An organic radical with 5 nuclei, in a field

An electron spin 1/2 has H = 10 Sᶻ + Σ A S·I (model values, MHz) with 2 × ¹H (I = 1/2, A = 20) and 3 × ¹⁴N (I = 1, A = −1). Bound the lowest energy E at M = Sᶻ + Σ Iᶻ = −5/2 and −1/2.

Bounds are rounded outwards (lower ones down, upper ones up), and the pieces' minima and the coefficients in Hψ/ψ are rounded down. Gains and percentages come from the printed bounds.

A star of bonds has no sign problem, so by Perron–Frobenius each group's total spin K is maximal in the lowest state, K = (1, 3). Give each a piece A S·K + βSᶻ − μm, with m = Sᶻ + Kᶻ. These sum to H − μM if Σβ = 10 + μ, and then E ≥ μM + the sum of their minima. Their lower Breit–Rabi levels are −A/4 − μm − ½√(A²(K+½)² + 2Aβm + β²), or AK/2 ± β/2 − μm in the stretched states m = ±(K+½). With μ = 0, β = (10, 0) gives E ≥ −22.321 − 1.500 = −23.821 at every M.

Barta's bound is E ≥ min Hψ/ψ for any ψ > 0, with the off-diagonal elements made negative. View a group as 2K qubits with n up, and take ψ = Π zⁿ. To the diagonal energy, flip-flops add −Σ|A|z(2K − n)/2 with the electron up, and −Σ|A|n/(2z) with it down.

M = −5/2. The basis state Sᶻ = −1/2, Kᶻ = (1, −3) gives E ≤ −(10 + 20×1 + 1×3)/2 = −16.5. With μ = −3.9 the minima are:
  A = 20, β = 12.7, at m = 1/2: −5 + 1.95 − ½√(30² + 254 + 12.7²) ≥ −21.184
  A = −1, β = −6.6, at m = −5/2: 0.25 − 9.75 − ½√(3.5² − 33 + 6.6²) ≥ −11.888
So E ≥ −21.184 − 11.888 + 9.75 = −23.322. With z = (1.36, 0.028), Hψ/ψ is at least:
  electron up, Σn = 1: −30.784 + 23.6n₁ − 0.486n₂, least at (0, 1): −31.27
  electron down, Σn = 2: 3.5 − 17.353n₁ − 17.358n₂, least at (0, 2): −31.216
So E ≥ −31.27 by Barta. Diagonalizing 5 states certifies [−23.2684, −23.2683], with ⟨Kᶻ⟩ ≈ (0.80, −2.99).

M = −1/2. The basis state Sᶻ = −1/2, Kᶻ = (1, −1) gives E ≤ −(10 + 20×1 + 1×1)/2 = −15.5. With μ = 0 the minima are:
  A = 20, β = 10, at m = 1/2: −5 − ½√(30² + 200 + 10²) ≥ −22.321
  A = −1, β = 0, at m = −7/2 (stretched): −1.5 + 0 ≥ −1.500
So E ≥ −22.321 − 1.500 = −23.821. With z = (1.3, 1), Hψ/ψ is at least:
  electron up, Σn = 3: −32.5 + 23n₁, least at (0, 3): −32.5
  electron down, Σn = 4: 3.5 − 17.693n₁, least at (2, 2): −31.886
So E ≥ −32.5 by Barta. Diagonalizing 6 states certifies [−22.7604, −22.7603], with ⟨Kᶻ⟩ ≈ (0.77, −0.98).

Each bound's distance from the upper end of E's enclosure, relative to that end's gain below the basis state. The last two bounds optimize a log ψ that is quadratic in the n's:
M | gain | pieces | Barta | quadratic, lower | quadratic, upper
−5/2 | 6.7683 | 0.79% | 118% | −23.2684 (<0.01%) | −23.2683 (<0.01%)
−1/2 | 7.2603 | 15% | 134% | −23.02 (3.6%) | −22.7594 (0.012%)